A moment bootstrap for the Hubbard model of poly(p-phenylene vinylene)

An infinite chain of C8H6 units is modelled by one π orbital on each of the sites A, B, C, D, E, F, G, L (carbon). Each cell's bonds, with the far end's cell offset in brackets, are of four types:
  α: G–L, with t = 2.6
  β: A–B, A–F, C–D, D–E, with t = 2.4
  γ: B–C, E–F, with t = 2.4
  δ: D–G, L–A(1), with t = 2.2
Coordination numbers are 3 for A and D, and 2 for B, C, E, F, G and L.

  H = −Σ_bonds t T_ij + Σ_sites (U/2) q_i²,

with T_ij = Σ_σ (c†_iσ c_jσ + h.c.) and q_i = n_i − 1. Here U = 6. Energies are in eV. There is n = 1 electron per site, and e is the ground-state energy per site. Which families of operators raise the lower bound on e most?

Bounds on e are rounded outwards (lower ones down, upper ones up). Gaps and percentages come from the rounded bounds.

For any operators O_a, the matrix ⟨O_a† O_b⟩ is positive semidefinite. The expectation values (moments) of a ground state averaged over the symmetries of H, particle–hole included, obey this. So the least energy of all symmetric moments that do, and that have the given density, is a lower bound, which a sum of squares certifies. Sites are named by position, so B1 is site B of cell 1. The equations of motion
  [c↑(A1), H] = −2.2 c↑(L0) + 6(n↓(A1) − ½) c↑(A1) − 2.4 [c↑(B1) + c↑(F1)],
  [c↑(B0), H] = −2.4 [c↑(A0) + c↑(C0)] + 6(n↓(B0) − ½) c↑(B0),
  [c↑(G0), H] = −2.2 c↑(D0) + 6(n↓(G0) − ½) c↑(G0) − 2.6 c↑(L0)
suggest which O to try.

Positive density matrices on single bonds, kept throughout, give e ≥ −4.0564. At that optimum the amplitudes g = ⟨c†_i↑ c_j↑⟩ around site A have Σg² = 3 × 0.4814² ≈ 0.695, above Pauli's limit ⟨n↑⟩(1 − ⟨n↑⟩) = 0.500 × 0.500 ≈ 0.250. Operators are taken from windows: those of radius 0 to 7, counted in bonds, around the site G0 hold 1, 3, 6, 10, 13, 15, 17 and 19 sites. Taking as O every c_i and c†_i in the largest window gives −2.8626. That optimum has Σg² = 2 × 0.2925² + 0.2648² ≈ 0.241. The site is empty, spin up, spin down or doubly occupied with probabilities 0.048, 0.452, 0.452 and 0.048, for which Cauchy–Schwarz allows 0.452(√0.048 + √0.048)² ≈ 0.087, so no state has these moments. Adding b_iσ = (2n_i,−σ − 1)c_iσ gives −2.1556. With windows of radius 0, 1, 2, 3, 5 and 7 this bound is −4.0564, −3.6033, −2.6021, −2.2096, −2.1573 and −2.1556.

Upper bounds come from trial states. Uncorrelated sites, filled at random so as to minimize just the on-site terms, have energy 0. A Hartree–Fock state (local spins up to 0.23, hardly any net spin) gives e ≤ −1.7871. Matrix-product states of bond dimension 16, 40 and 100 give e ≤ −1.9838, −2.0206 and −2.0232. A gap is the distance from a lower bound to −2.0232, relative to the energy 2.0232 gained over the uncorrelated sites.

Each round now tries every remaining family and keeps the best. One-site operators fill the window of radius 4, and the others that of radius 3, which has 9 bonds. Here a pair i, j is a bond; a triple i, j, k is any three connected sites; l is two bonds from i; ñ_i = n_i − 1; S is the spin. Adjoints and all spin components are included. The 3-site ρ is the density matrix of the sites A0 B0 F0, A0 B0 C0, D0 G0 L0 and C0 D0 G0. A ground state also has ⟨[H, O]⟩ = 0, which is tried for number-conserving O of low degree whose equation needs no new moments. Trials above a size limit were skipped. Each entry is the rise of the rounded lower bound, in percent of the distance 0.1324 from −2.1556 to the upper bound, and 0 stands for anything under 0.05.
family | new moments at first | round 1 | round 2 | round 3 | round 4 | round 5
{n_i, n_i², S_i, c†_i c_j} | 162 | 0 | 0 | 0.2 | not tried | not tried
{c_i c_i, c_i c_j} | 55 | 0 | 0 | 0 | 1.7 | kept
ñ_i c_j | 133 | 17.8 | 1.4 | 2.0 | not tried | not tried
S_i c_j | 156 | 50.9 | kept | kept | kept | kept
c†_i c_j c_j | 130 | 7.2 | 0.8 | 1.4 | not tried | not tried
S_i S_j | 44 | 0 | 0 | 0 | 0 | not tried
ñ_i ñ_j | 20 | 0 | 0 | 0 | 0 | not tried
c†_i c_j c_k | 599 | 12.7 | 8.7 | 8.8 | kept | kept
S_i c_l | 214 | 20.0 | 10.5 | kept | kept | kept
S_i S_l | 75 | 0 | 0 | 0 | not tried | not tried
3-site ρ | 140 | 12.0 | 1.4 | 0.6 | not tried | not tried
⟨[H, O]⟩ = 0 | 0 | 0 | 0.3 | 0.5 | 1.2 | 0.6
Once c†_i c_j c_k is in, the gain from {c_i c_i, c_i c_j} grows from 0% to 1.7%. Once c†_i c_j c_k is in, the gain from ⟨[H, O]⟩ = 0 grows from 0.5% to 1.2%. Most of what ñ_i c_j offered in round 1 is also supplied by S_i c_j. Most of what 3-site ρ offered in round 1 is also supplied by S_i c_j.

In the ladder each row adds to those above it. The last columns are some uncertified means at one optimum. Sums and limits use their unrounded values.
added | moments | largest matrix | seconds for this solve alone | lower bound | gap | q_i² on B, C, E and F | T_ij on β | T_ij on γ | T_ij on δ | S_i·S_j on δ | Σg² | its Cauchy–Schwarz limit
bonds only | 27 | 4 | <0.1 | −4.0564 | 100% | 0.365 | 1.926 | 1.926 | 1.926 | −0.476 | 0.695 | 0.232
c_i | 51 | 19 | <0.1 | −2.8626 | 41% | 0.119 | 1.170 | 1.295 | 1.059 | −0.601 | 0.241 | 0.087
b_i | 114 | 38 | 0.1 | −2.1556 | 6.5% | 0.262 | 1.069 | 1.258 | 0.843 | −0.338 | 0.187 | 0.207
S_i c_j | 270 | 56 | 0.2 | −2.0882 | 3.2% | 0.297 | 1.085 | 1.287 | 0.816 | −0.152 | 0.189 | 0.221
S_i c_l | 563 | 78 | 0.8 | −2.0743 | 2.5% | 0.303 | 1.086 | 1.291 | 0.800 | −0.139 | 0.187 | 0.221
c†_i c_j c_k | 1559 | 138 | 8 | −2.0626 | 1.9% | 0.305 | 1.086 | 1.285 | 0.802 | −0.136 | 0.188 | 0.222
{c_i c_i, c_i c_j} | 1588 | 138 | 8 | −2.0604 | 1.8% | 0.305 | 1.086 | 1.285 | 0.798 | −0.135 | 0.187 | 0.223
⟨[H, O]⟩ = 0 | 1588 | 138 | 8 | −2.0596 | 1.8% | 0.302 | 1.082 | 1.281 | 0.794 | −0.137 | 0.186 | 0.221
A spin with three neighbours has Σ_j S_i·S_j ≥ −1.25. In the row 'b_i', site A holds a spin with probability 0.708, which allows −0.885, yet the sum is −1.101. The later rows respect this to 0.01 at that site.

From the bound −2.0596 after round 5, leaving out c_i costs 0.1539; b_i costs 0.0658; S_i c_j costs 0.0392; c†_i c_j c_k costs 0.0140; S_i c_l costs 0.0128; {c_i c_i, c_i c_j} costs 0.0014; ⟨[H, O]⟩ = 0 costs 0.0008.

The gap 0.0364 of the best bound splits among the terms of H by the difference of their uncertified means:
term | coefficient per site | mean in the bound | in the best trial state | part of the gap
q_i² on A and D | 0.75 | 0.3311 | 0.3531 | 0.0165
q_i² on B, C, E and F | 1.5 | 0.3017 | 0.3266 | 0.0374
q_i² on G and L | 0.75 | 0.2909 | 0.3035 | 0.0095
T_ij on α bonds | −0.325 | 1.4630 | 1.5533 | −0.0293
T_ij on β bonds | −1.2 | 1.0817 | 1.1404 | −0.0704
T_ij on γ bonds | −0.6 | 1.2805 | 1.2563 | 0.0145
T_ij on δ bonds | −0.55 | 0.7939 | 0.6882 | 0.0581
These approximate parts add up to 0.0363.

Result: −2.0596 ≤ e ≤ −2.0232 eV, a gap of 1.8%. The best mean-field energy found, −1.7871, is too high by 0.2361 to 0.2725.